From DQ towards DQG, one inequality at a time: HCAs, (8e, 8o)

The model geometry is linear, with these bond lengths in Å: C–As 1.64; C–H 1.09. H is the Coulomb Hamiltonian of 8 electrons in the 8 natural orbitals of a ¹A₁ CASSCF/cc-pVTZ solution, with 16 inner orbitals (9 a₁, 1 a₂, 3 b₁, 3 b₂) kept full. This finite model is defined by its integrals in double precision, and its lower bounds say nothing about the continuum.

Orbitals (C2v labels; main atomic weights):
1 (a₁): σ(C–H); H 1s 41%, C 2s 29%
2 (a₁): σ(C–As); As 4p 45%, C 2p 28%
3 (b₁), 4 (b₂): π(C–As); As 4p 50%, C 2p 49%
5 (b₁), 6 (b₂): π*(C–As); C 2p 50%, As 4p 48%
7 (a₁): σ*(C–As, C–H); C 2s 38%, As 4p 35%
8 (a₁): σ*(C–As, C–H); H 1s 43%, C 2p 36%

The determinant Φ with occupations |22220000⟩ lies at −2272.6246 hartree. E is H's lowest singlet eigenvalue, in millihartree (mEh) from there, and −E will be called the correlation energy. Starting from the DQ lower bound, how much does each short violated inequality of type G buy?

Energy bounds are rounded outwards (lower ones down, upper ones up). The gaps and percentages that follow come from the printed numbers.

⟨H⟩ is linear in the one- and two-electron density matrices (the moments), so its minimum under conditions that every state obeys is a lower bound, here certified in interval arithmetic. The minimizing moments are called the optimum. With annihilators a, occupations n = a†a and their total N, ⟨B†B⟩ ≥ 0 for any linear combination B of monomials aa (D), a†a† (Q) or a†a (G). The moments are spin-invariant, and obey the sum rules ⟨X(N − 8)⟩ = ⟨XS_z⟩ = 0 for X = 1 or a†a.

Full CI (492 ¹A₁ functions) gives a state Ψ with the leading weights |22220000⟩ 0.894, |22111100⟩ 0.023, |22022000⟩ 0.021, |22200200⟩ 0.021, |21121010⟩ 0.0067, |21210110⟩ 0.0067 and occupations 1.976, 1.971, 1.914, 1.914, 0.088, 0.088, 0.030, 0.020. Ψ proves E ≤ −133.00 and is numerically exact, so a lower bound's gap to that is its own slack. DQ gives E ≥ −893.2, a gap of 572% of the correlation energy, and DQG gives E ≥ −150.56 (13%, in 0.2 s). Each step below finds a few monomials that expose a violation in the last optimum, imposes the condition on all their combinations (a small block of its matrix), and minimizes again. Progress is given as a share of the way from DQ to DQG. Moments are uncertified, and those of the DQ optimum include the occupations 1.663, 1.618, 1.617, 1.617, 0.383, 0.383, 0.374, 0.346.

Step 1. The optimum violates G on orbitals 1 [σ(C–H)] and 2 [σ(C–As)]. For B = a†₁↑a₂↓, B†B = (1−n₁↑)n₂↓ = n₂↓ − n₁↑n₂↓ has the mean 0.011 in Ψ, but −0.234 in that optimum. Then E ≥ −891.7, up by 1.5, and 0.2% of the way.

Step 2. The optimum violates G on orbitals 1 [σ(C–H)], 2 [σ(C–As)] and 7, 8 [σ*(C–As, C–H)]. Take B₁ = a†₈↑a₇↓ and B₂ = a†₁↑a₂↓.
rounded mean of | Ψ | after step 1
B₁†B₁ = n₇↓(1−n₈↑) = n₇↓ − n₇↓n₈↑ | 0.013 | 0.019
B₂†B₂ = (1−n₁↑)n₂↓ = n₂↓ − n₁↑n₂↓ | 0.011 | 0.000
B₁†B₂ = a†₇↓a₈↑a†₁↑a₂↓ = a†₁↑a†₇↓a₈↑a₂↓ | −0.004 | 0.207
In the last column B₂ has a mean square of about zero, which by Cauchy–Schwarz leaves no room for such a cross term. For B = B₁ − B₂, ⟨B†B⟩ = 0.019 + 0.000 − 2×0.207 = −0.395, against 0.032 in Ψ. Then E ≥ −870.1, up by 21.6, and 3.1% of the way.

Step 3. The optimum violates G on orbitals 3, 4 [π(C–As)] and 5, 6 [π*(C–As)]. Take B₁ = a†₅↓a₃↓, B₂ = a†₆↓a₄↓ and B₃ = a†₃↑a₅↑.
rounded mean of | Ψ | after step 2
B₁†B₁ = n₃↓(1−n₅↓) = n₃↓ − n₃↓n₅↓ | 0.953 | 0.814
B₂†B₂ = n₄↓(1−n₆↓) = n₄↓ − n₄↓n₆↓ | 0.953 | 0.814
B₃†B₃ = (1−n₃↑)n₅↑ = n₅↑ − n₃↑n₅↑ | 0.039 | 0.183
B₁†B₂ = a†₃↓a₅↓a†₆↓a₄↓ = −a†₃↓a†₆↓a₅↓a₄↓ | 0.031 | 0.003
B₁†B₃ = a†₃↓a₅↓a†₃↑a₅↑ = a†₃↑a†₃↓a₅↓a₅↑ | −0.150 | −0.372
B₂†B₃ = a†₄↓a₆↓a†₃↑a₅↑ = a†₃↑a†₄↓a₆↓a₅↑ | −0.090 | −0.424
For B = B₁ + B₂ + 2B₃, the last column gives ⟨B†B⟩ = 0.814 + 0.814 + 4×0.183 + 2×0.003 − 4×0.372 − 4×0.424 = −0.818, against 1.164 in Ψ. Then E ≥ −857.3, up by 12.8, and 4.8% of the way.

Step 4. The optimum violates G on orbitals 3, 4 [π(C–As)] and 5, 6 [π*(C–As)]. Take B₁ = a†₆↑a₄↑, B₂ = a†₃↑a₅↑ and B₃ = a†₄↓a₆↓.
rounded mean of | Ψ | after step 3
B₁†B₁ = n₄↑(1−n₆↑) = n₄↑ − n₄↑n₆↑ | 0.953 | 0.803
B₂†B₂ = (1−n₃↑)n₅↑ = n₅↑ − n₃↑n₅↑ | 0.039 | 0.208
B₃†B₃ = (1−n₄↓)n₆↓ = n₆↓ − n₄↓n₆↓ | 0.039 | 0.196
B₁†B₂ = a†₄↑a₆↑a†₃↑a₅↑ = a†₃↑a†₄↑a₆↑a₅↑ | −0.047 | −0.433
B₁†B₃ = a†₄↑a₆↑a†₄↓a₆↓ = a†₄↑a†₄↓a₆↓a₆↑ | −0.150 | −0.448
B₂†B₃ = a†₅↑a₃↑a†₄↓a₆↓ = −a†₄↓a†₅↑a₆↓a₃↑ | 0.017 | −0.034
For B = B₁ + B₂ + B₃, the last column gives ⟨B†B⟩ = 0.803 + 0.208 + 0.196 − 2×0.433 − 2×0.448 − 2×0.034 = −0.623, against 0.671 in Ψ. Then E ≥ −828.2, up by 29.1, and 8.8% of the way.

Step 5. The optimum violates G on orbitals 2 [σ(C–As)], 3, 4 [π(C–As)], 5, 6 [π*(C–As)] and 7 [σ*(C–As, C–H)]. Take B₁ = a†₆↑a₄↑, B₂ = a†₃↓a₅↓ and B₃ = a†₂↑a₇↑.
rounded mean of | Ψ | after step 4
B₁†B₁ = n₄↑(1−n₆↑) = n₄↑ − n₄↑n₆↑ | 0.953 | 0.821
B₂†B₂ = (1−n₃↓)n₅↓ = n₅↓ − n₃↓n₅↓ | 0.039 | 0.234
B₃†B₃ = (1−n₂↑)n₇↑ = n₇↑ − n₂↑n₇↑ | 0.009 | 0.166
B₁†B₂ = a†₄↑a₆↑a†₃↓a₅↓ = a†₃↓a†₄↑a₆↑a₅↓ | −0.090 | −0.368
B₁†B₃ = a†₄↑a₆↑a†₂↑a₇↑ = −a†₂↑a†₄↑a₇↑a₆↑ | 0.027 | 0.341
B₂†B₃ = a†₅↓a₃↓a†₂↑a₇↑ = −a†₂↑a†₅↓a₇↑a₃↓ | −0.010 | 0.120
For B = B₁ + B₂ − B₃, the last column gives ⟨B†B⟩ = 0.821 + 0.234 + 0.166 − 2×0.368 − 2×0.341 − 2×0.120 = −0.437, against 0.787 in Ψ. Then E ≥ −813.4, up by 14.8, and 11% of the way.

Step 6. The optimum violates G on orbitals 2 [σ(C–As)], 3, 4 [π(C–As)], 5, 6 [π*(C–As)] and 7 [σ*(C–As, C–H)]. Take B₁ = a†₅↑a₃↑, B₂ = a†₄↓a₆↓ and B₃ = a†₂↑a₇↑.
rounded mean of | Ψ | after step 5
B₁†B₁ = n₃↑(1−n₅↑) = n₃↑ − n₃↑n₅↑ | 0.953 | 0.783
B₂†B₂ = (1−n₄↓)n₆↓ = n₆↓ − n₄↓n₆↓ | 0.039 | 0.180
B₃†B₃ = (1−n₂↑)n₇↑ = n₇↑ − n₂↑n₇↑ | 0.009 | 0.169
B₁†B₂ = a†₃↑a₅↑a†₄↓a₆↓ = a†₃↑a†₄↓a₆↓a₅↑ | −0.090 | −0.298
B₁†B₃ = a†₃↑a₅↑a†₂↑a₇↑ = −a†₂↑a†₃↑a₇↑a₅↑ | 0.027 | 0.399
B₂†B₃ = a†₆↓a₄↓a†₂↑a₇↑ = −a†₂↑a†₆↓a₇↑a₄↓ | −0.010 | 0.125
For B = B₁ + B₂ − B₃, the last column gives ⟨B†B⟩ = 0.783 + 0.180 + 0.169 − 2×0.298 − 2×0.399 − 2×0.125 = −0.512, against 0.787 in Ψ. Then E ≥ −791.3, up by 22.1, and 14% of the way.

Step 7. The optimum violates G on orbitals 2 [σ(C–As)], 3, 4 [π(C–As)], 5, 6 [π*(C–As)] and 7 [σ*(C–As, C–H)]. Take B₁ = a†₇↓a₂↓, B₂ = a†₃↑a₅↑ and B₃ = a†₄↑a₆↑.
rounded mean of | Ψ | after step 6
B₁†B₁ = n₂↓(1−n₇↓) = n₂↓ − n₂↓n₇↓ | 0.980 | 0.840
B₂†B₂ = (1−n₃↑)n₅↑ = n₅↑ − n₃↑n₅↑ | 0.039 | 0.197
B₃†B₃ = (1−n₄↑)n₆↑ = n₆↑ − n₄↑n₆↑ | 0.039 | 0.161
B₁†B₂ = a†₂↓a₇↓a†₃↑a₅↑ = −a†₂↓a†₃↑a₇↓a₅↑ | 0.051 | 0.340
B₁†B₃ = a†₂↓a₇↓a†₄↑a₆↑ = −a†₂↓a†₄↑a₇↓a₆↑ | 0.051 | 0.365
B₂†B₃ = a†₅↑a₃↑a†₄↑a₆↑ = −a†₄↑a†₅↑a₆↑a₃↑ | 0.031 | −0.108
For B = B₁ − B₂ − B₃, the last column gives ⟨B†B⟩ = 0.840 + 0.197 + 0.161 − 2×0.340 − 2×0.365 − 2×0.108 = −0.428, against 0.916 in Ψ. Then E ≥ −773.9, up by 17.4, and 16% of the way.

Step 8. The optimum violates G on orbitals 3, 4 [π(C–As)] and 5, 6 [π*(C–As)]. Take B₁ = a†₅↓a₃↓, B₂ = a†₃↑a₅↑ and B₃ = a†₄↓a₆↓.
rounded mean of | Ψ | after step 7
B₁†B₁ = n₃↓(1−n₅↓) = n₃↓ − n₃↓n₅↓ | 0.953 | 0.776
B₂†B₂ = (1−n₃↑)n₅↑ = n₅↑ − n₃↑n₅↑ | 0.039 | 0.224
B₃†B₃ = (1−n₄↓)n₆↓ = n₆↓ − n₄↓n₆↓ | 0.039 | 0.158
B₁†B₂ = a†₃↓a₅↓a†₃↑a₅↑ = a†₃↑a†₃↓a₅↓a₅↑ | −0.150 | −0.344
B₁†B₃ = a†₃↓a₅↓a†₄↓a₆↓ = a†₃↓a†₄↓a₆↓a₅↓ | −0.047 | −0.321
B₂†B₃ = a†₅↑a₃↑a†₄↓a₆↓ = −a†₄↓a†₅↑a₆↓a₃↑ | 0.017 | −0.049
For B = B₁ + B₂ + B₃, the last column gives ⟨B†B⟩ = 0.776 + 0.224 + 0.158 − 2×0.344 − 2×0.321 − 2×0.049 = −0.270, against 0.671 in Ψ. Then E ≥ −763.1, up by 10.8, and 18% of the way.

Step 9. The optimum violates G on orbitals 6 [π*(C–As)] and 8 [σ*(C–As, C–H)]. For B = a†₆↑a₈↓, B†B = (1−n₆↑)n₈↓ = n₈↓ − n₆↑n₈↓ has the mean 0.008 in Ψ, but −0.027 in that optimum. Then E ≥ −762.8, up by 0.3, and 18% of the way.

Step 10. The optimum violates G on orbitals 5 [π*(C–As)] and 8 [σ*(C–As, C–H)]. For B = a†₅↑a₈↓, B†B = (1−n₅↑)n₈↓ = n₈↓ − n₅↑n₈↓ has the mean 0.008 in Ψ, but −0.035 in that optimum. Then E ≥ −762.2, up by 0.6, and 18% of the way.

Some later steps, taken in the same way:
step | type | the block's lowest eigenvalue | E ≥ | of the way | gap over −E
15 | G | −0.033 | −756.5 | 18% | 469%
20 | G | −0.050 | −747.6 | 20% | 462%
30 | G | −0.013 | −743.6 | 20% | 459%
40 | G | −0.015 | −736.9 | 21% | 454%

At step 10, withdrawing the block of step 1, 2, 3, 4, 5, 6, 7, 8, 9 or 10 would cost under 0.1, under 0.1, 0.2, 35.6, 42.5, 42.3, 22.3, 11.2, 0.7 or 0.6 mEh. After step 40, the whole matrix still has an eigenvalue of −1.6 in G.